Free energy of the three-state Potts antiferromagnet on the square-kagome lattice with two types of bond

The infinite square-kagome lattice has sites A to F in each cell (x,y). With a bare letter meaning cell 0, the bonds of type 1 are the translates of A–C, A–D, A–F(0,−1), B–C(1,0), B–E, B–F(0,−1), C–D, C–E(−1,0), D–F and E–F; those of type 2 are the translates of A–B and D–E. Each site has one of the colours a, b, c, and δᵢⱼ is 1 for equal colours and 0 otherwise. The Boltzmann weight has a factor (2/5)^δᵢⱼ for each bond of type 1 and (1/2)^δᵢⱼ for each bond of type 2. Z sums these weights on a box of N sites with free boundaries. Bound p = lim (ln Z)/N, which is −βf per site.

Bounds are rounded outwards (lower ones down, upper ones up). Gaps and percentages come from the printed numbers.

The best product state found is uniform. By Gibbs–Bogoliubov, p is at least any state's entropy plus its mean log weight, here ln 3 + (5/9) ln(2/5) + (1/9) ln(1/2), so p ≥ 0.5125.

Order the sites by y, then x, then letter, and write the weight as a product of one factor W per site, which depends on that site and on a few earlier ones, its shield. Summing over the last site turns its W into a number R(shield), and so on backwards, so each site multiplies Z by between min R and max R. Moving a positive factor from some sites in one W to their translates in another leaves p unchanged, and can make R more even. Each site is numbered 0, and its shield 1, 2, … is the first k of its list, but always includes those before the semicolon, with which it interacts.
A: F(0,−1); B(−1,0), E(−1,0), F(1,−1), F(−1,0), F(2,−1), F(−2,0)
B: A, F(0,−1); F(1,−1), B(−1,0), E(−1,0), F(2,−1), F(−1,0)
C: A, E(−1,0), B(−1,0); B, F(1,−1), F(−1,0), F(2,−1)
D: C, A; B, F(1,−1), F(−1,0), F(2,−1), F(−2,0)
E: D, B; F(1,−1), F(−1,0), F(2,−1), F(−2,0), F(3,−1)
F: E, D; F(−1,0), F(1,−1), F(−2,0), B, F(2,−1)
Shield states are listed up to permuting the colours.

With nothing moved, only the sites that interact with site 0 matter.
A: W = (2/5)^δ₀₁, and R = 2/5 + 2 = 12/5 always.
B: W = (2/5)^δ₀₂ · (1/2)^δ₀₁, so R(aa) = 1/5 + 2 = 11/5, R(ab) = 1/2 + 2/5 + 1 = 19/10.
C: W = (2/5)^(δ₀₁ + δ₀₂ + δ₀₃), so R(aaa) = 8/125 + 2 = 258/125, R(aab) = R(aba) = R(abb) = 4/25 + 2/5 + 1 = 39/25, R(abc) = 3×2/5 = 6/5.
D: W = (2/5)^(δ₀₁ + δ₀₂), so R(aa) = 4/25 + 2 = 54/25, R(ab) = 2×2/5 + 1 = 9/5.
E: W = (2/5)^δ₀₂ · (1/2)^δ₀₁, so R(aa) = 1/5 + 2 = 11/5, R(ab) = 1/2 + 2/5 + 1 = 19/10.
F: W = (2/5)^(δ₀₁ + δ₀₂), so R(aa) = 4/25 + 2 = 54/25, R(ab) = 2×2/5 + 1 = 9/5.
Hence 12/5 × 19/10 × 6/5 × 9/5 × 19/10 × 9/5 ≤ e^(6p) ≤ 12/5 × 11/5 × 258/125 × 54/25 × 11/5 × 54/25, and 0.586 ≤ p ≤ 0.787.

At k = 1, move factors from 1,2 of B to 0,1 of A; 2,3 of C to 0,2 of E; 1,2 of D to 0,1 of C and 1,2 of F to 0,1 of E.
A: W = (2/5)^δ₀₁ · (7/6)^δ₀₁, and R = 7/15 + 2 = 37/15 always.
B: W = (2/5)^δ₀₂ · (1/2)^δ₀₁ · (6/7)^δ₁₂, so R(aa) = 6/35 + 2×6/7 = 66/35, R(ab) = 1/2 + 2/5 + 1 = 19/10.
C: W = (2/5)^(δ₀₁ + δ₀₂ + δ₀₃) · (10/13)^δ₂₃ · (6/5)^δ₀₁, so R(aaa) = 0.0591 + 2×0.7692 ≈ 1.598, R(aab) = R(aba) = 0.192 + 0.400 + 1 = 1.592, R(abb) = 0.3692 + 0.1231 + 0.7692 ≈ 1.262, R(abc) = 0.480 + 2×0.400 = 1.280.
D: W = (2/5)^(δ₀₁ + δ₀₂) · (5/6)^δ₁₂, and R = 2/15 + 2×5/6 = 9/5 always.
E: W = (2/5)^δ₀₂ · (1/2)^δ₀₁ · (13/10)^δ₀₂ · (6/5)^δ₀₁, so R(aa) = 39/125 + 2 = 289/125, R(ab) = 3/5 + 13/25 + 1 = 53/25.
F: W = (2/5)^(δ₀₁ + δ₀₂) · (5/6)^δ₁₂, and R = 2/15 + 2×5/6 = 9/5 always.
Hence, rounding outwards, 37/15 × 66/35 × 1.261 × 9/5 × 53/25 × 9/5 ≤ e^(6p) ≤ 37/15 × 19/10 × 1.598 × 9/5 × 289/125 × 9/5, and 0.616 ≤ p ≤ 0.672.

At k = 3, move factors from 1,2 of A to 3,0 of B; 1,3 of A to 3,0 of E; 1,2 of B to 0,1 of A; 1,2 of C to 0,3 of A; 1,3 of C to 0,2 of A; 2,3 of C to 0,2 of E; 1,2 of D to 0,1 of C; 1,2 of E to 0,3 of D and 1,2 of F to 0,1 of E.
A: W = (2/5)^δ₀₁ · (29/28)^(δ₁₂ + δ₁₃) · (7/6)^(δ₀₁ + δ₀₂ + δ₀₃), so R(aaa) = 0.681 + 2×1.073 = 2.827, R(aab) = R(aba) = 0.564 + 1.208 + 1.036 = 2.808, R(abb) = 0.467 + 1.361 + 1 = 2.828, R(abc) = 0.4667 + 2×1.1667 ≈ 2.800.
B: W = (2/5)^δ₀₂ · (1/2)^δ₀₁ · (28/29)^δ₀₃ · (6/7)^δ₁₂, so R(aaa) = 0.166 + 2×0.857 = 1.880, R(aab) = 0.171 + 0.828 + 0.857 = 1.856, R(aba) = 0.483 + 0.400 + 1 = 1.883, R(abb) = 0.500 + 0.386 + 1 = 1.886, R(abc) = 0.500 + 0.400 + 0.966 = 1.866.
C: W = (2/5)^(δ₀₁ + δ₀₂ + δ₀₃) · (6/7)^(δ₁₂ + δ₁₃) · (5/6)^δ₂₃ · (13/11)^δ₀₁, so R(aaa) = 0.0463 + 2×0.6122 ≈ 1.271, R(aab) = R(aba) = 0.162 + 0.343 + 0.857 = 1.362, R(abb) = 0.3939 + 0.1333 + 0.8333 ≈ 1.361, R(abc) = 0.473 + 2×0.400 = 1.273.
D: W = (2/5)^(δ₀₁ + δ₀₂) · (11/13)^δ₁₂ · (11/10)^δ₀₃, so R(aaa) = 0.149 + 2×0.846 = 1.841, R(aab) = 0.135 + 0.931 + 0.846 = 1.912, R(aba) = R(abb) = 0.440 + 0.400 + 1 = 1.840, R(abc) = 2×0.400 + 1.100 = 1.900.
E: W = (2/5)^δ₀₂ · (1/2)^δ₀₁ · (28/29)^δ₀₃ · (6/5)^(δ₀₁ + δ₀₂) · (10/11)^δ₁₂, so R(aaa) = 0.253 + 2×0.909 = 2.071, R(aab) = 0.262 + 0.878 + 0.909 = 2.049, R(aba) = 0.579 + 0.480 + 1 = 2.059, R(abb) = 0.600 + 0.463 + 1 = 2.063, R(abc) = 0.600 + 0.480 + 0.966 = 2.046.
F: W = (2/5)^(δ₀₁ + δ₀₂) · (5/6)^δ₁₂, and R = 2/15 + 2×5/6 = 9/5 always.
Hence, rounding outwards, 2.800 × 1.856 × 1.270 × 1.840 × 2.045 × 9/5 ≤ e^(6p) ≤ 2.828 × 1.887 × 1.363 × 1.913 × 2.071 × 9/5, and 0.633 ≤ p ≤ 0.659.

Next, arbitrary moved factors are optimized for each side separately, the lower one by a local search. The upper bound is then the Markov entropy decomposition, which replaces the entropy per site by that of a site given its shield. Gaps are relative to Δ = p − 0.5125, the gain over uniformly random states, which is 0.135 at the midpoint of the best bounds.
k | shield states | p ≥ | p ≤ | gap/Δ | time
1 | 14 | 0.618 | 0.671 | 39% | 0.09 s
2 | 15 | 0.626 | 0.671 | 33% | 0.09 s
3 | 30 | 0.6436 | 0.6500 | 4.7% | 0.1 s
4 | 84 | 0.6464 | 0.6482 | 1.3% | 0.1 s
5 | 246 | 0.64718 | 0.64735 | 0.13% | 0.2 s
6 | 732 | 0.647236 | 0.647291 | 0.041% | 0.7 s
7 | 2,190 | 0.6472572 | 0.6472597 | 0.0019% | 8 s

The Bethe approximation, 0.6659, lies 14% of Δ above the best upper bound. At k = 5, the upper bound is 0.787 with nothing moved, no better with one-site factors, 0.65130 with pairs, 0.64741 with triples and 0.64735 with four-site factors, as with all factors.

The local distribution that attains the k = 7 upper bound has, uncertified, ⟨δᵢⱼ⟩ = 0.191 on type 1 and ⟨δᵢⱼ⟩ = 0.227 on type 2, against 0.333 and 0.333 in the product state. With the weight (1/2)^(δᵢⱼ) changed to w^(δᵢⱼ), w = 50/101 gives p ≤ 0.6465093 and w = 101/200 gives p ≤ 0.6480162. As p is convex in ln w, with slope (1/3)⟨δᵢⱼ⟩ on type 2, chords to p ≥ 0.6472572 prove 0.2254 ≤ ⟨δᵢⱼ⟩ ≤ 0.2289, averaged over bonds of type 2.